Weighted Anderson clusters for a spin-(½, 3/2, ½) Heisenberg strip with three sites and one hexagon per cell

Each cell n ∈ ℤ has spins aₙ, bₙ and cₙ of lengths ½, 3/2 and ½ (ħ = 1), and

H = Σₙ [aₙ·bₙ + 0.5 (aₙ·cₙ + cₙ·aₙ₊₂) + bₙ·bₙ₊₁].

Bound the ground-state energy per cell, e, by sharing each coupling among its copies in a finite cluster, equally and then optimally.

Gaps and percentage ranges come from the printed, rounded bounds, and the ranges are rounded outwards (lower ends down, upper ends up).

If the translates of K add up to H, then e is at least K's lowest level. All bounds are verified and rounded outwards. On the consecutive sites c₁, a₂, b₂, c₂, a₃, b₃ (written c₁…b₃), equal shares give

K = (1/2) (a₂·b₂ + a₃·b₃ + a₂·c₂ + c₁·a₃) + b₂·b₃.

The lowest sectors of K begin at −4.857 for total spin 0 (6 multiplets), −4.617 for 1 (14), −3.872 for 2 (15) and −2.439 for 3 (11). So e ≥ −4.857.

On b₁…b₃, equal shares give

K = (1/2) (a₂·b₂ + a₃·b₃ + a₂·c₂ + c₁·a₃ + b₁·b₂ + b₂·b₃).

The lowest sectors of K begin at −4.062 for total spin ½ (29 multiplets), −4.2955 for 3/2 (46), −3.977 for 5/2 (45) and −2.931 for 7/2 (32). So e ≥ −4.296.

The lowest multiplet has ⟨a₂·b₂⟩ = −0.79 and ⟨a₃·b₃⟩ = −1.03; ⟨b₁·b₂⟩ = −2.97 and ⟨b₂·b₃⟩ = −2.83. To first order, moving part of a positive coupling to a copy with a higher mean raises the level. Optimizing and rounding gives

K = 0.65 a₂·b₂ + 0.35 a₃·b₃ + 0.5 a₂·c₂ + 0.5 c₁·a₃ + 0.45 b₁·b₂ + 0.55 b₂·b₃.

The lowest sectors of K begin at −4.006 for total spin ½, −4.278 for 3/2, −3.992 for 5/2 and −3.130 for 7/2. So e ≥ −4.278. This cluster's −4.277 in the table below uses the shares before rounding.

Matrix-product states of bond dimension χ give e ≤ −3.786 (χ = 2), −3.890 (χ = 4), −3.939 (χ = 8), −3.962 (χ = 16), −3.968 (χ = 32) and −3.970 (χ = 48). For 8 of the 14 clusters tried, picked by their results, the table has the lower bound with equal shares, that level's total spin, and the bound with optimized shares. A gap is the distance to −3.970 as a fraction of |e| ≈ 3.970.

cluster | spins | states | equal shares | total spin | gap | optimized | gap | time
c₁…b₃ | 6 | 256 | −4.857 | 0 | 22% | −4.857 | 22% | 0.01 s
b₁…b₃ | 7 | 1024 | −4.296 | 3/2 | 8.2% | −4.277 | 7.7% | 0.07 s
c₁…a₄ | 8 | 1024 | −4.770 | 1 | 20% | −4.705 | 19% | 0.09 s
a₁…b₃ | 8 | 2048 | −4.293 | 1 | 8.1% | −4.255 | 7.2% | 0.1 s
b₁…c₃ | 8 | 2048 | −4.218 | 2 | 6.2% | −4.198 | 5.7% | 0.1 s
b₁…a₄ | 9 | 4096 | −4.253 | 5/2 | 7.1% | −4.196 | 5.7% | 0.2 s
b₁…b₄ | 10 | 16384 | −4.222 | 1 | 6.3% | −4.136 | 4.2% | 1 s
c₁…a₅ | 11 | 16384 | −4.265 | 3/2 | 7.4% | −4.182 | 5.3% | 2 s

So −4.136 ≤ e ≤ −3.970. The lower bound comes from the row b₁…b₄, whose shares are listed below. The cluster c₁…a₄, which cuts a₁·c₁, c₀·a₂, b₁·b₂ on the left and a₄·b₄, a₄·c₄, c₃·a₅, b₃·b₄ on the right, leaves an optimized gap of 0.735, which is 3.2 times the 0.228 of b₁…c₃, which cuts a₁·b₁, a₁·c₁, c₀·a₂, b₀·b₁ on the left and c₂·a₄, c₃·a₅, b₃·b₄ on the right. On b₁…c₃ optimizing gains 0.020. With the rest kept equal, reweighting aₙ·bₙ and bₙ·bₙ₊₁ alone recovers 31% of the unrounded gain; aₙ·cₙ alone, 90% (separate gains need not add up).

On b₁…b₄, the rounded shares below, listed from left to right, prove e ≥ −4.136. At the optimum, some state of the lowest level gives all copies of a term one mean. The means are uncertified.

term | copies' means at equal shares | new shares | common mean at the optimum | trial state
aₙ·bₙ | −0.91, −0.86, −1.10 | 0.26, 0.66, 0.08 | −0.954 | −0.970
aₙ·cₙ | −0.45, −0.37 | 0.06, 0.44 | −0.352 | −0.330
cₙ·aₙ₊₂ | −0.37, −0.34 | 0.47, 0.03 | −0.373 | −0.329
bₙ·bₙ₊₁ | −3.11, −2.51, −3.02 | 0.22, 0.48, 0.3 | −2.819 | −2.671

The classical energy is −3.25, so fluctuations deepen it by 22.1 to 27.3%. Linear spin-wave theory gives −3.9376, above [−4.136, −3.970].

With coupling J on aₙ·bₙ and bₙ·bₙ₊₁, the cluster b₁…b₃ has these rounded best shares. The upper bounds use χ ≤ 16.

J | equal-share bound | shares of aₙ·bₙ | bₙ·bₙ₊₁ | e ≥ | e ≤
0.25 | −1.551 | 0.135, 0.115 | 0.125, 0.125 | −1.551 | −1.271
0.5 | −2.428 | 0.28, 0.22 | 0.24, 0.26 | −2.425 | −2.155
1.5 | −6.221 | 1, 0.5 | 0.75, 0.75 | −6.184 | −5.790
2 | −8.165 | 1.5, 0.5 | 1, 1 | −8.108 | −7.625